Three-index conditions on a few orbitals: LiS, (7e, 8o)

The bond length is set to 2.14 Å. H is the Coulomb Hamiltonian of 7 electrons in the 8 natural orbitals of a ²B₁ CASSCF/def2-TZVP solution, with 6 inner orbitals (4 a₁, 1 b₁, 1 b₂) kept full. This finite model is defined by its integrals in double precision, and its lower bounds say nothing about the continuum.

Orbitals (C2v labels; main atomic weights; outer means beyond the valence shells):
1 (a₁): σ on S; S 3s 86%
2 (b₂): S 3pπ
3 (a₁): S 3pσ
4 (b₁): S 3pπ
5 (b₂): outer S dπ
6 (a₁): outer S dσ
7 (a₁): outer S dδ
8 (b₁): outer S dπ

The determinant Φ with occupations |22210000⟩ and unpaired spins up lies at −405.0018 hartree. E is H's lowest doublet eigenvalue, in millihartree (mEh) from there, and −E will be called the correlation energy. On which orbitals must T1 and T2′ be imposed to mend the DQG lower bound?

Energy bounds are rounded outwards (lower ones down, upper ones up). The gaps and percentages that follow come from the printed numbers.

⟨H⟩ is linear in the one- and two-electron density matrices (the moments), so its minimum under conditions that every state obeys is a lower bound, here certified in interval arithmetic. The minimizing moments are called the optimum. With annihilators a, occupations n = a†a and their total N, ⟨B†B⟩ ≥ 0 for any linear combination B of monomials aa (D), a†a† (Q) or a†a (G). For aaa (T1) or a†aa (T2), the three-electron terms cancel in ⟨B†B + BB†⟩ ≥ 0. T2′ is ⟨B†B + CC†⟩ ≥ 0, where C is of type a†aa and B adds single annihilators to it. With S_z = S = 1/2, the sum rules are ⟨X(N↑ − 4)⟩ = ⟨X(N↓ − 3)⟩ = ⟨XS₊⟩ = 0 for X = 1 or a†a.

Full CI (588 ²B₁ functions) gives a state Ψ with the leading weights |22210000⟩ 0.953, |21111100⟩ 0.0064, |12210010⟩ 0.0061, |12120001⟩ 0.0039, |22010200⟩ 0.0034, |21111010⟩ 0.0032 and occupations 1.985, 1.974, 1.960, 0.998, 0.023, 0.022, 0.019, 0.018. Another doublet lies only about 15 mEh higher, so an optimum may resemble a mixture of states more than Ψ. Ψ proves E ≤ −70.384 and is numerically exact, so a lower bound's gap to that is its own slack. DQG gives E ≥ −91.7 in 0.4 s, a gap of 21.316 mEh, or 30% of the correlation energy.

Restricted to k orbitals, T1 and T2′ are matrices with one row for each operator, or C(2k,3) + 2k C(2k,2) + 2k rows. The DQG optimum, with (uncertified) occupations 1.972, 1.726, 1.938, 1.246, 0.032, 0.030, 0.026, 0.028, violates them by over 10⁻⁵ on 5 of the 28 pairs, 39 of the 56 triples and 67 of the 70 quadruples of orbitals. An eigenvalue is the least value of a condition's mean square over B with coefficients of norm 1. Each line below adds the conditions on one of the most violated sets to DQG, or on all sets of a size at once, as separate matrices.
orbitals | rows | lowest eigenvalue | E ≥ | DQG gap closed
{1,3} | 32 | −0.0016 | −91.6 | 0.5%
{1,4} | 32 | −0.0013 | −91.6 | 0.5%
{1,3,7} | 116 | −0.0062 | −90.7 | 4.7%
{1,4,7} | 116 | −0.0051 | −91.0 | 3.3%
{1,2,7} | 116 | −0.0044 | −91.5 | 0.9%
{1,2,4,7} | 288 | −0.0079 | −90.26 | 6.8%
{1,3,4,7} | 288 | −0.0076 | −89.33 | 11%
{1,2,3,7} | 288 | −0.0075 | −90.19 | 7.1%
{1,2,6,7} | 288 | −0.0075 | −90.8 | 4.2%
all pairs | 896 | – | −91.6 | 0.5%
all triples | 6496 | – | −89.75 | 9.1%

Now grow the best of those quadruples, 1 [σ on S], 3 [S 3pσ], 4 [S 3pπ] and 7 [outer S dδ], by adding each time the orbital that exposes the lowest eigenvalue. The DQG optimum violates T1 on the set. Take B₁ = a₄↓a₁↓a₁↑ and B₂ = a₇↑a₄↓a₁↓ (braces are anticommutators).
rounded mean of | Ψ | DQG
{B₁†, B₁} = n₁↑n₁↓n₄↓ + (1−n₁↑)(1−n₁↓)(1−n₄↓) = 1 − n₁↑ − n₁↓ − n₄↓ + n₁↑n₁↓ + n₁↑n₄↓ + n₁↓n₄↓ | 0.0027 | 0.2569
{B₂†, B₂} = n₁↓n₄↓n₇↑ + (1−n₁↓)(1−n₄↓)(1−n₇↑) | 0.0028 | 0.0011
{B₁†, B₂} = [n₁↓n₄↓ − (1−n₁↓)(1−n₄↓)]a†₁↑a₇↑ = −(1 − n₁↓ − n₄↓)a†₁↑a₇↑ | −0.0007 | −0.0292
In the last column the cross term's size exceeds the Cauchy–Schwarz limit √(0.2569×0.0011) = 0.0168. For B = B₁ + 6B₂, ⟨B†B + BB†⟩ = 0.2569 + 36×0.0011 − 12×0.0292 = −0.0539, against 0.0951 in Ψ.
The DQG optimum violates T2′ on the set. Take B₁ = a†₇↑a₄↓a₁↓ and B₂ = a†₁↑a₄↓a₁↓.
rounded mean of | Ψ | DQG
{B₁†, B₁} = n₁↓n₄↓(1−n₇↑) + (1−n₁↓)(1−n₄↓)n₇↑ = n₇↑ + n₁↓n₄↓ − n₁↓n₇↑ − n₄↓n₇↑ | 0.002 | 0.255
{B₂†, B₂} = (1−n₁↑)n₁↓n₄↓ + n₁↑(1−n₁↓)(1−n₄↓) | 0.002 | −0.001
{B₁†, B₂} = −[n₁↓n₄↓ − (1−n₁↓)(1−n₄↓)]a†₁↑a₇↑ = (1 − n₁↓ − n₄↓)a†₁↑a₇↑ | 0.001 | 0.029
The last column's −0.001 for B₂ is already impossible, and the cross term makes it worse. For B = B₁ − 6B₂, ⟨B†B + BB†⟩ = 0.255 − 36×0.001 − 12×0.029 = −0.129, against 0.062 in Ψ. With 288 rows on {1,3,4,7} (0.5 s), E ≥ −89.33: 11% of the DQG gap is closed.

Adding orbital 2, 5, 6 or 8 would expose an eigenvalue of −0.0081, −0.0031, −0.0051 or −0.0060, so 2 [S 3pπ] is next. The previous optimum violates T1 on the enlarged set. Take B₁ = a₄↑a₂↓a₁↓ and B₂ = a₇↑a₄↓a₂↓.
rounded mean of | Ψ | optimum
{B₁†, B₁} = n₁↓n₂↓n₄↑ + (1−n₁↓)(1−n₂↓)(1−n₄↑) = 1 − n₁↓ − n₂↓ − n₄↑ + n₁↓n₂↓ + n₁↓n₄↑ + n₂↓n₄↑ | 0.970 | 0.740
{B₂†, B₂} = n₂↓n₄↓n₇↑ + (1−n₂↓)(1−n₄↓)(1−n₇↑) | 0.015 | 0.000
{B₁†, B₂} = −[n₂↓ + (1−n₂↓)]a†₁↓a†₄↑a₇↑a₄↓ = −a†₁↓a†₄↑a₇↑a₄↓ | 0.064 | 0.061
In the last column B₂ has a mean square of about zero, which by Cauchy–Schwarz leaves no room for such a cross term. For B = B₁ − 8B₂, ⟨B†B + BB†⟩ = 0.740 + 64×0.000 − 16×0.061 = −0.236, against 0.906 in Ψ.
The previous optimum violates T2′ on the enlarged set. Take B₁ = a†₄↑a₂↓a₁↓ and B₂ = a†₂↑a₄↓a₁↓.
rounded mean of | Ψ | optimum
{B₁†, B₁} = n₁↓n₂↓(1−n₄↑) + (1−n₁↓)(1−n₂↓)n₄↑ = n₄↑ + n₁↓n₂↓ − n₁↓n₄↑ − n₂↓n₄↑ | 0.0060 | 0.0075
{B₂†, B₂} = n₁↓(1−n₂↑)n₄↓ + (1−n₁↓)n₂↑(1−n₄↓) | 0.0029 | 0.0003
{B₁†, B₂} = −[n₁↓ + (1−n₁↓)]a†₂↑a†₂↓a₄↓a₄↑ = −a†₂↑a†₂↓a₄↓a₄↑ | 0.0000 | 0.0044
In the last column the cross term's size exceeds the Cauchy–Schwarz limit √(0.0075×0.0003) = 0.0015. For B = B₁ − 2B₂, ⟨B†B + BB†⟩ = 0.0075 + 4×0.0003 − 4×0.0044 = −0.0089, against 0.0176 in Ψ. With 580 rows on {1,2,3,4,7} (0.6 s), E ≥ −87.80: 18% of the DQG gap is closed.

Adding orbital 5, 6 or 8 would expose an eigenvalue of −0.0074, −0.0064 or −0.0075, so 8 [outer S dπ] is next. The previous optimum violates T1 on the enlarged set. Take B₁ = a₇↑a₃↑a₁↑ and B₂ = a₈↑a₄↑a₁↑.
rounded mean of | Ψ | optimum
{B₁†, B₁} = n₁↑n₃↑n₇↑ + (1−n₁↑)(1−n₃↑)(1−n₇↑) = 1 − n₁↑ − n₃↑ − n₇↑ + n₁↑n₃↑ + n₁↑n₇↑ + n₃↑n₇↑ | 0.0093 | 0.0093
{B₂†, B₂} = n₁↑n₄↑n₈↑ + (1−n₁↑)(1−n₄↑)(1−n₈↑) | 0.0061 | 0.0044
{B₁†, B₂} = [n₁↑ + (1−n₁↑)]a†₃↑a†₇↑a₈↑a₄↑ = a†₃↑a†₇↑a₈↑a₄↑ | 0.0056 | 0.0078
In the last column the cross term's size exceeds the Cauchy–Schwarz limit √(0.0093×0.0044) = 0.0064. For B = B₁ − B₂, ⟨B†B + BB†⟩ = 0.0093 + 0.0044 − 2×0.0078 = −0.0019, against 0.0042 in Ψ.
The previous optimum violates T2′ on the enlarged set. Take B₁ = a†₈↓a₇↑a₃↑ and B₂ = a†₈↓a₈↑a₄↑.
rounded mean of | Ψ | optimum
{B₁†, B₁} = n₃↑n₇↑(1−n₈↓) + (1−n₃↑)(1−n₇↑)n₈↓ = n₈↓ + n₃↑n₇↑ − n₃↑n₈↓ − n₇↑n₈↓ | 0.01242 | 0.01367
{B₂†, B₂} = n₄↑n₈↑(1−n₈↓) + (1−n₄↑)(1−n₈↑)n₈↓ | 0.00563 | 0.00395
{B₁†, B₂} = [(1−n₈↓) + n₈↓]a†₃↑a†₇↑a₈↑a₄↑ = a†₃↑a†₇↑a₈↑a₄↑ | 0.00563 | 0.00781
In the last column the cross term's size exceeds the Cauchy–Schwarz limit √(0.01367×0.00395) = 0.00735. For B = B₁ − 2B₂, ⟨B†B + BB†⟩ = 0.01367 + 4×0.00395 − 4×0.00781 = −0.00177, against 0.01242 in Ψ. With 1,024 rows on {1,2,3,4,7,8} (1.1 s), E ≥ −84.11: 36% of the DQG gap is closed.

Adding orbital 5 or 6 would expose an eigenvalue of −0.011 or −0.0086, so 5 [outer S dπ] is next. With 1,652 rows on {1,2,3,4,5,7,8} (2.3 s), E ≥ −79.71: 56% of the DQG gap is closed.

Orbital 6 [outer S dσ] comes last. With 2,496 rows on {1,2,3,4,5,6,7,8} (6.6 s), E ≥ −70.807: 98% of the DQG gap is closed, and 0.423 mEh (0.60% of the correlation energy) is left.

Leaving one orbital out loses part of the full gain, from DQG to T1 and T2′ on all orbitals:
orbital | occupation in Ψ | E ≥ | share of the full gain lost
1 [σ on S] | 1.985 | −81.68 | 52%
2 [S 3pπ] | 1.974 | −79.27 | 41%
3 [S 3pσ] | 1.960 | −84.15 | 64%
4 [S 3pπ] | 0.998 | −80.25 | 45%
5 [outer S dπ] | 0.023 | −78.84 | 38%
6 [outer S dσ] | 0.022 | −79.71 | 43%
7 [outer S dδ] | 0.019 | −82.90 | 58%
8 [outer S dπ] | 0.018 | −79.39 | 41%

So 7 of the 8 orbitals, with 66% of the rows, bring 57% of what all 8 gain.